Three proposed lower bounds for one electron and charges 3/2 and 3/4 at R = 2.8

In atomic units and in the continuum, h = −∇²/2 − 3/(2r₁) − 3/(4r₂), with the centres fixed 2.8 apart. E is its lowest level.
Test these claims.
(a) By Teller's theorem the total energy, with the repulsion (9/8)/2.8, is at least that of the separated parts, so E ≥ −9/8 − (9/8)/2.8.
(b) Each centre binds the electron by at most its own 1s energy, so E ≥ −9/8 − 9/32.
(c) The 1s orbital of the first centre is that atom's exact ground state, so perturbing it to first order gives E ≥ −9/8 − (3/4)·(1 − 5.2·e^(−8.4))/2.8.

Final and intermediate bounds are rounded outwards (lower ones down, upper ones up) unless marked otherwise, with their coefficients and those of P rounded in the safe direction. The gap comes from the printed bounds.

1. A bound that holds. Put ξ = (r₁ + r₂)/2.8, η = (r₂ − r₁)/2.8, x = (1 − η)/2 and ψ = (ξ + c)^σ·e^(βη − pξ)P(x), with σ = 6.3/(2p) − 1. Then hψ/ψ + 2p²/2.8² = (GP/P − f)/(2r₁r₂), where y = 1/(ξ + c),
f = σ[2pc + σ + 1 − 2(p(c² − 1) + cσ)y + (σ − 1)(c² − 1)y²] and GP = x(1 − x)(4(p² − β²)P + 4βP′ − P″) + (1 − 2x)((2β − 2.1)P − P′).
By Barta's inequality, P > 0 and GP ≥ P·max f prove that h is at least −2p²/R², with R the distance between the centres. P comes from the power series, and a polynomial is nonnegative on [0, 1] if its coefficients' running sums are.
At p = 2.37, σ = 6.3/4.74 − 1 ≈ 0.32911, and c = 0.9 gives f ≤ 1.842 + 0.102y + 0.042y² ≤ 1.908 for 0 < y ≤ 1/1.9.
With β = 1.6, P = 1 − 0.81x + 0.97x² + 0.25x³ + 0.92x⁴ + 1.08x⁵ has GP − 1.908P = 0.002 − 0.00192x + 0.036284x² + 0.093128x³ + 0.054768x⁴ + 48.703852x⁵ − 34.979584x⁶ − 13.205808x⁷, with running sums 0.002, 0.00008, 0.036364, 0.129492, 0.18426, 48.888112, 13.908528, 0.70272.
So E ≥ −2·2.37²/2.8² ≥ −1.4329.

2. A trial state. Take e^(−2.2ξ)Y with Y = 1 + 1.6η + 2η² + 1.6η³ + 0.6η⁴. The volume element is (ξ² − η²)dξ dη. So for charges Z₁ and Z₂ and a decay rate w in ξ, ⟨h⟩ = 2⟨w²(ξ² − 1) + (1 − η²)Y′²/Y² − R(Z₁ + Z₂)ξ − R(Z₁ − Z₂)η⟩/(R²⟨ξ² − η²⟩), with separate averages over ξ and η. The weight e^(−4.4ξ) on ξ > 1 gives ⟨ξ⟩ = 27/22 and ⟨ξ²⟩ = 377/242. Also
Y² = 1 + 3.2η + 6.56η² + 9.6η³ + 10.32η⁴ + 8.32η⁵ + 4.96η⁶ + 1.92η⁷ + 0.36η⁸ and (1 − η²)Y′² = 2.56 + 12.8η + 28.8η² + 33.28η³ + 10.88η⁴ − 23.04η⁵ − 36.48η⁶ − 23.04η⁷ − 5.76η⁸.
The weight Y² has mean 15748/2625 on |η| < 1, and gives ⟨η⟩ = 2880/3937, ⟨η²⟩ ≈ 0.617321 and ⟨(1 − η²)Y′²/Y²⟩ = 5568/3937. So
⟨h⟩ ≈ 2(2.2²·0.55785 + 1.41427 − 6.3·1.22727 − 2.1·0.731521)/(2.8²(1.55785 − 0.617321)), and ⟨h⟩ ≤ −1.3978.

3. The claims.
(a) comes to −1.5267 (rounded up). That's true, as E ≥ −1.4329, but the argument fails. Teller's theorem is about the Thomas–Fermi functional, not the Schrödinger equation.
(b) comes to about −1.4062, which the bounds here don't decide. The argument fails. Each 1s energy uses the whole kinetic energy, and h has it only once.
(c) comes to −1.3926 (rounded down), and is false: the trial state lies at least 0.0052 below it. E is concave in the second charge, so its tangent is an upper bound.

Result: −1.4329 ≤ E ≤ −1.3978. The gap is 2.5% of the trial state's total binding, 1.3978.